An infinite planar polyene chain of GeBr, with a cell of 7.4 bohr and model ions

The chain runs along x with period a = 7.4 bohr, and each cell holds Ge at (0, 1.05, 0), (1/2, −1.05, 0) and Br at (0, 5.45, 0), (1/2, −5.45, 0), given as (x/a, y, z) with y and z in bohr. The atoms are clamped model ions, with Z = 4, r_c = 0.95 for Ge, and Z = 7, r_c = 0.8 for Br. They repel as point charges, and attract an electron by −Z[erf(2r/r_c + 2) + erf(2r/r_c − 2)]/2r. Electrons, N = 22 per cell, move in all of three-dimensional space with kinetic energy p²/2 and repulsion 1/r (atomic units). Bound the ground-state energy per cell, e, in the limit of long periodic supercells.

Bounds are rounded outwards (lower ones down, upper ones up). Gaps and percentages come from the printed numbers.

From below. Replace the repulsion by erf(r/s)/r with s = 1.5, which is smaller and has a positive Fourier transform. Its energy then lies above its tangent at any reference charge (Onsager). Neutralize each ion by Gaussian clouds ∝ exp(−r²/w²), with the charges Ge 2.2 (w = 1.8) + 1.8 (w = 2.8); Br 7 (w = 1.6). The electrons become independent, and a cloud of charge q adds q erf(r/√(w² + s²))/r to its ion's potential, which makes it short-ranged:

r | 0.4 | 0.9 | 2 | 3 | 4
Ge | 1.2 | −0.33 | −0.58 | −0.16 | −0.042
Br | 2.2 | −1.6 | −0.69 | −0.12 | −0.017

The constants per cell are −N/(s√π) = −8.275 for the electrons' self-energy, −25.526 for the clouds', and 1.406 from the leftover repulsions Σqq′ erfc(d/√(w² + w′² + s²))/d between sites at distance d. They come from these pairs, at unrounded d:

pair | d | number per cell | energy
Ge–Ge | 4.254 | 2 | 0.701
Ge–Br | 4.400 | 2 | 0.657
Ge–Ge | 7.400 | 2 | 0.021
Br–Br | 7.400 | 2 | 0.002
Ge–Br | 7.479 | 4 | 0.021
others | – | – | 0.004

Neumann walls can only lower the levels, so cut space at a centred tube of cross-section 20 × 11. Outside it the potential exceeds −0.012, so nothing there lies below the Fermi level, −0.0979. Each screened ion's potential is negative from the walls on, so adding its mirror images lowers the potential inside and makes it periodic. Those bands are certified with 4367 cosine and plane waves, where a Schur complement for the others costs 0.048, and on 16 k-points, where concavity in k costs 0.0077. With both allowances they sum to at least −8.011, and the occupied ones, with all but the farthest waves' part of that complement, are:

band | parity | near k = 0 | sampled range | electrons | energy
1 | even in z | −0.766 | −0.766 to −0.763 | 2 | −1.529
2 | even in z | −0.765 | −0.765 to −0.763 | 2 | −1.528
3 | even in z | −0.514 | −0.514 to −0.447 | 2 | −0.977
4 | even in z | −0.356 | −0.429 to −0.356 | 2 | −0.762
5 | even in z | −0.288 | −0.294 to −0.288 | 2 | −0.580
6 | even in z | −0.229 | −0.293 to −0.229 | 2 | −0.536
7 | even in z | −0.217 | −0.249 to −0.217 | 2 | −0.468
8 | even in z | −0.173 | −0.248 to −0.173 | 2 | −0.439
9 | odd in z | −0.242 | −0.242 to −0.233 | 2 | −0.476
10 | odd in z | −0.238 | −0.238 to −0.233 | 2 | −0.471
11 | odd in z | −0.129 | −0.129 to −0.062 | 1.25 | −0.149
12 | even in z | −0.127 | −0.127 to −0.048 | 0.75 | −0.084
The energies total −7.999. Concavity, the farthest waves and rounding take off another 0.012.

From above. Take Bloch orbitals that vanish on the walls (3847 waves, periodic parts frozen around each of 6 k-points). Confining the electric field to the tube can only raise its energy (Thomson), which bounds the electrostatics by an Ewald sum over mirror images, whose cores only repel. The freezing damps exchange at separation r by no more than a factor 1 − (r/24)², and what lies beyond is negative and dropped.

trial state | kinetic | ions and Hartree ≤ | exchange ≤ | e ≤ | time
unpolarized | 11.426 | −38.627 | −6.677 | −33.87 | 12 s

The lower bound depends on the clouds as follows, each with its own s. The sums list the three constants in the order above, and gaps are relative to the trial state's exchange energy.

clouds | s | constants + bands | e ≥ | gap to −33.87, over 6.677 | time
points (w = 0) | 2.4 | −5.172 − 30.560 + 0.213 − 9.483 | −45.01 | 167% | 13 s
Ge 4 (w = 2.2); Br 7 (w = 1.6) | 1.5 | −8.275 − 25.594 + 1.211 − 7.752 | −40.41 | 98% | 12 s
Ge 2.2 (w = 1.8) + 1.8 (w = 2.8); Br 7 (w = 1.6) | 1.5 | −8.275 − 25.526 + 1.406 − 8.011 | −40.41 | 98% | 13 s

At fixed clouds, s trades two losses, measured here in the best trial state: the dropped repulsion erfc(r/s)/r, mirror images included, and the energy of the density's fluctuations about its mean.

s | dropped repulsion | fluctuations | constants + bands | e ≥
0.68 | 0.610 | 12.1 | −18.253 − 29.014 + 0.992 − 2.106 | −48.39
1 | 1.32 | 6.73 | −12.412 − 27.813 + 1.111 − 3.412 | −42.53
1.5 | 2.91 | 3.34 | −8.275 − 25.526 + 1.406 − 8.011 | −40.41
1.9 | 4.50 | 2.14 | −6.533 − 23.596 + 1.755 − 12.816 | −41.19
2.2 | 5.80 | 1.60 | −5.642 − 22.190 + 2.088 − 16.634 | −42.38

The walls can also be moved in. The spreads are the electrons' uncertified rms y and z.

tube | potential outside ≥ | e ≥ (Neumann) | spread | e ≤ (Dirichlet) | spread
16 × 7 | −0.28 | −41.46 | some at the floor | −33.02 | 4.50, 1.17
18 × 9 | −0.055 | −40.49 | 4.65, 1.31 | −33.75 | 4.58, 1.26
20 × 11 | −0.012 | −40.41 | 4.64, 1.28 | −33.87 | 4.61, 1.31

So −40.41 ≤ e ≤ −33.87, a gap of 0.297 per electron. Per cell it is 98% of the trial exchange energy and 19% of the upper bound's size. Narrowing the tube to 16 × 7 costs 1.05 below and 0.85 above, and there the proved floor outside, which is not sharp, limits the Fermi level. At s = 1.5 the two losses make up 44.5% and 51.1% of the gap, and the band sum's allowances 0.9%, which leaves 3.5% for the rest.